Free energy of a mixed-spin Heisenberg cluster of six sites

Quantum spins a, c, d, e, f of size 1/2 and b of size 2 have H = ΣJ S·S′ = a·b + b·c + b·d + b·e − (a·c + a·f + d·e + e·f). With ħ and Boltzmann's constant 1, bound F = −T ln Z at T = 1.

Bounds are rounded outwards (lower ones down, upper ones up), and the gaps between them come from the printed numbers.

There are 2⁵ × 5 = 160 states. With X = S(S + 1) = 3/4 and 6, the means mₙ of Hⁿ over them are m₁ = 0, m₂ = ΣJ²XX′/3 = (4×(3/4)×6 + 4×(3/4)²)/3 = 27/4 and, with two triangles, abc and bde, m₃ = (2/3)ΣΠ(JX) − ΣJ³XX′/6 = (2/3)(−2×27/8) − (63/4)/6 = −57/8. Exact integer traces give the next ones as 1833/16, −21399/64, 771651/256, −436653/32.

Adding angular momenta, b·(a + c + d + e) ≥ −6, −a·(c + f) ≥ −1/2 and −e·(d + f) ≥ −1/2, so H ≥ −7. Likewise b·(a + c + d + e) ≤ 4, −a·(c + f) ≤ 1 and −e·(d + f) ≤ 1, so H ≤ 6.

Z/160 is the mean over the spectrum of φ(x) = exp(−x), whose derivatives alternate in sign. A Gauss, Radau or Lobatto rule replaces the spectrum by a few weighted nodes with the same first K moments. It fixes none, one or both of those two ends as nodes, and the others are the roots of an orthogonal polynomial. By Hermite's remainder it overestimates Z if it has a node at −7, and otherwise underestimates it.
K = 2: Radau gives (27/223) φ(−7) + (196/223) φ(27/28) ≈ 132.8 + 0.3, so F ≥ −9.967.
   Radau gives (16/19) φ(−9/8) + (3/19) φ(6) ≈ 2.594 + 0.0004, so F ≤ −6.028.
K = 3: Lobatto gives 0.074764 φ(−7) + 0.8395 φ(1/94) + 0.08574 φ(6) ≈ 81.99 + 0.83 + 0.0002, so F ≥ −9.492.
   Gauss, from the roots of 36x² + 38x − 243, gives 0.40046 φ(−3.1789) + 0.5995 φ(2.123) ≈ 9.619 + 0.072, so F ≤ −7.346.
K = 4: Radau, from the roots of 2510x² − 1941x − 12516, gives 0.03568 φ(−7) + 0.5093 φ(−1.880) + 0.4550 φ(2.653) ≈ 39.13 + 3.34 + 0.03, so F ≥ −8.825.
   Radau, from the roots of 854x² + 2213x − 4289, gives 0.28350 φ(−3.8843) + 0.6794 φ(1.293) + 0.03714 φ(6) ≈ 13.79 + 0.19 + 9×10⁻⁵, so F ≤ −7.712.
K = 5: Lobatto, from the roots of 32096x² + 14826x − 160467, gives 0.0273778 φ(−7) + 0.41036 φ(−2.4788) + 0.5435 φ(2.017) + 0.01878 φ(6) ≈ 30.023 + 4.894 + 0.072 + 5×10⁻⁵, so F ≥ −8.631.
   Gauss, from the roots of x³ + 2.6893x² − 14.133x − 11.028, gives 0.12936 φ(−5.054) + 0.5346 φ(−0.7097) + 0.33606 φ(3.074) ≈ 20.26 + 1.09 + 0.02, so F ≤ −8.137.
K = 6: Radau, from the roots of x³ + 0.04781x² − 12.09x + 2.144, gives 0.01835 φ(−7) + 0.2288 φ(−3.586) + 0.4967 φ(0.1779) + 0.2561 φ(3.360) ≈ 20.12 + 8.26 + 0.42 + 0.01, so F ≥ −8.436.
   Radau, from the roots of x³ + 4.222x² − 10.16x − 18.72, gives 0.093368 φ(−5.4554) + 0.47416 φ(−1.3357) + 0.4233 φ(2.569) + 0.009184 φ(6) ≈ 21.850 + 1.803 + 0.032 + 2×10⁻⁵, so F ≤ −8.240.

Twenty traces took <0.01 s. Gaps are relative to −T ln 160 − F, which is 3.27 at the last row's midpoint, and some odd K are skipped.
K | F ≥ | F ≤ | gap
6 | −8.436 | −8.240 | 6.0%
7 | −8.387 | −8.315 | 2.2%
8 | −8.355 | −8.331 | 0.73%
9 | −8.3481 | −8.3415 | 0.20%
10 | −8.3443 | −8.3427 | 0.049%
12 | −8.343683 | −8.343605 | 0.0024%
14 | −8.3436538 | −8.3436516 | 6.7×10⁻⁵%
For the lower bound at K = 6, the floor −6.76 from a certified diagonalization gives −8.410.

The susceptibility has χT = tr M²e^(−H/T)/Z, with M = ΣSᶻ. The same rules bound that trace, on the spectrum weighted by M², and it is divided by the opposite bound on Z. The mean of M² over all states is ΣX/3 = 13/4, that of M²H is (2/9)ΣJXX′ = 7/2, and higher powers of H give 159/8, 967/32, 1953/8, 56145/256. With K = 12:
T | F ≥ | F ≤ | χT ≥ | χT ≤
4 | −21.200 | −21.199 | 2.361 | 2.362
2 | −11.966 | −11.965 | 1.629 | 1.630
1 | −8.344 | −8.343 | 0.888 | 0.889
1/2 | −7.250 | −7.240 | 0.46 | 0.49
1/4 | −7.00 | −6.89 | 0.13 | 0.46